O(5) quantum rotors on the chain with third neighbours

Each site of the infinite chain with third neighbours (short bonds join i to i + 1, and long bonds i to i + 3) has a unit vector n with 5 components, whose squared angular momentum L² has levels l(l + 3). A site has 2 short bonds and 2 long bonds.
H = ½ Σ L_i² − 16 Σ_short n_i·n_j − 8 Σ_long n_i·n_j.
Bound the ground-state energy per site, e.

Bounds are rounded outwards (lower ones down, upper ones up). Gaps come from the printed bounds.

Write the coupling as −24n·γn, where the matrix γ has 1/3 on short bonds and 1/6 on long bonds. Then −1 ≤ γ ≤ 1, and dropping L² gives e ≥ −24. Next give each bond the share |γ_ij| of its ends' kinetic energy. Its ground state is rotation invariant, and there it is |γ_ij| times the pendulum L² − 48 cos θ, with cos θ = n_i·n_j, which is tridiagonal on the zonal harmonics C_l, since cos θ C_l = ((l + 3)C_(l+1) + l C_(l−1))/(2l + 3). Its off-diagonal entries are negative, so putting any positive numbers in place of the C_l bounds it by the least ratio of a row's value to its C_l. Successive ratios C_l/C_(l−1) = 0.644, 0.521, 0.425, 0.352, 0.304, 0.343, 1, 1, … give at least −30.93. The shares add up to ½ per site, so e ≥ −15.465.

Completing a square gives L_i² ≥ div F_i − F_i² for any tangent field F_i. For a matrix B = b(γ), let F_i be the part of (Bn)_i tangent to the sphere, and s = n_i·(Bn)_i. Then L_i² ≥ 4(B_ii − s) + s² − (Bn)_i², and s² − 4s ≥ −4. What is left of H is a quadratic form in unit vectors, which its extreme eigenvalue bounds, so
e ≥ 2 tr b − 2 − ½ max(b² + 48γ),
with the trace taken per site and the maximum over −1 ≤ γ ≤ 1. Closed walks, with steps u = 1/3 and v = 1/6, give tr γ² = 2u² + 2v² = 5/18, tr γ⁴ = 6u⁴ + 8u³v + 24u²v² + 6v⁴ = 131/648 and tr γ⁶ = 20u⁶ + 60u⁵v + 180u⁴v² + 120u³v³ + 180u²v⁴ + 20v⁶ ≈ 0.167, while tr γ = tr γ³ = tr γ⁵ = 0.
b = 5.49 − 4.37γ has tr b = 5.49 and b² + 48γ = 30.1401 + 0.0174γ + 19.0969γ² ≤ 49.255, so e ≥ −15.648.
b = 6.84 − 4.21γ − 2.07γ² has tr b = 6.265 and b² + 48γ = 46.7856 − 9.5928γ − 10.5935γ² + 17.4294γ³ + 4.2849γ⁴ ≤ 48.314, so e ≥ −13.627.
b = 6.94 − 3.45γ − 1.84γ² − 1.25γ³ has tr b ≈ 6.42889 and b² + 48γ = 48.1636 + 0.114γ − 13.6367γ² − 4.654γ³ + 12.0106γ⁴ + 4.6γ⁵ + 1.5625γ⁶ ≤ 48.164, so e ≥ −13.225.
The spherical model's b = √(48 − 48γ) has tr b ≥ 6.5501 by Gauss quadrature, so e ≥ −12.900, which is the spin-wave energy less 2.

From above, independent rotors with |ψ|² = exp(κ cos θ) have ⟨cos θ⟩ = m(κ) = I_(5/2)(κ)/I_(3/2)(κ) and energy ½κm − 24m². At κ = 12, m = 0.8409 and e ≤ −11.925. If |ψ|² is the distribution of the directions of correlated Gaussian vectors, the bound is only −10.871.

The table collects the lower bounds, by the degree of b. Gaps to −11.925 are relative to the best trial state's |e|, 11.925.
method | e ≥ | gap | seconds
single bonds | −15.465 | 30% | –
degree 1 | −15.648 | 31% | 0.004
degree 2 | −13.627 | 14% | 0.008
degree 3 | −13.225 | 11% | 0.009
degree 5 | −13.055 | 9.5% | 0.02
degree 8 | −12.961 | 8.7% | 0.06
square root | −12.900 | 8.2% | 0.1
So −12.900 ≤ e ≤ −11.925. Second-order perturbation theory gives −(256 + 64)/20 ≈ −16.000, below the proved floor. Spin waves give −24 + 2 × 6.550 ≈ −10.90, above a trial state.

With N components, the coupling scaled as N(N − 1), and the better lower bound's gap relative to the size of the upper bound:
N | factor | e ≥ (bonds) | e ≥ (square root) | e ≤ | state | gap
2 | 0.1 | −1.660 | −1.490 | −1.364 | product | 9.2%
3 | 0.3 | −4.78 | −4.12 | −3.78 | product | 9.0%
9 | 3.6 | −54.65 | −44.69 | −41.39 | product | 8.0%
16 | 12 | −180.41 | −145.95 | −138.77 | Gaussian | 5.2%
32 | 49.6 | −741.00 | −595.50 | −580.77 | Gaussian | 2.5%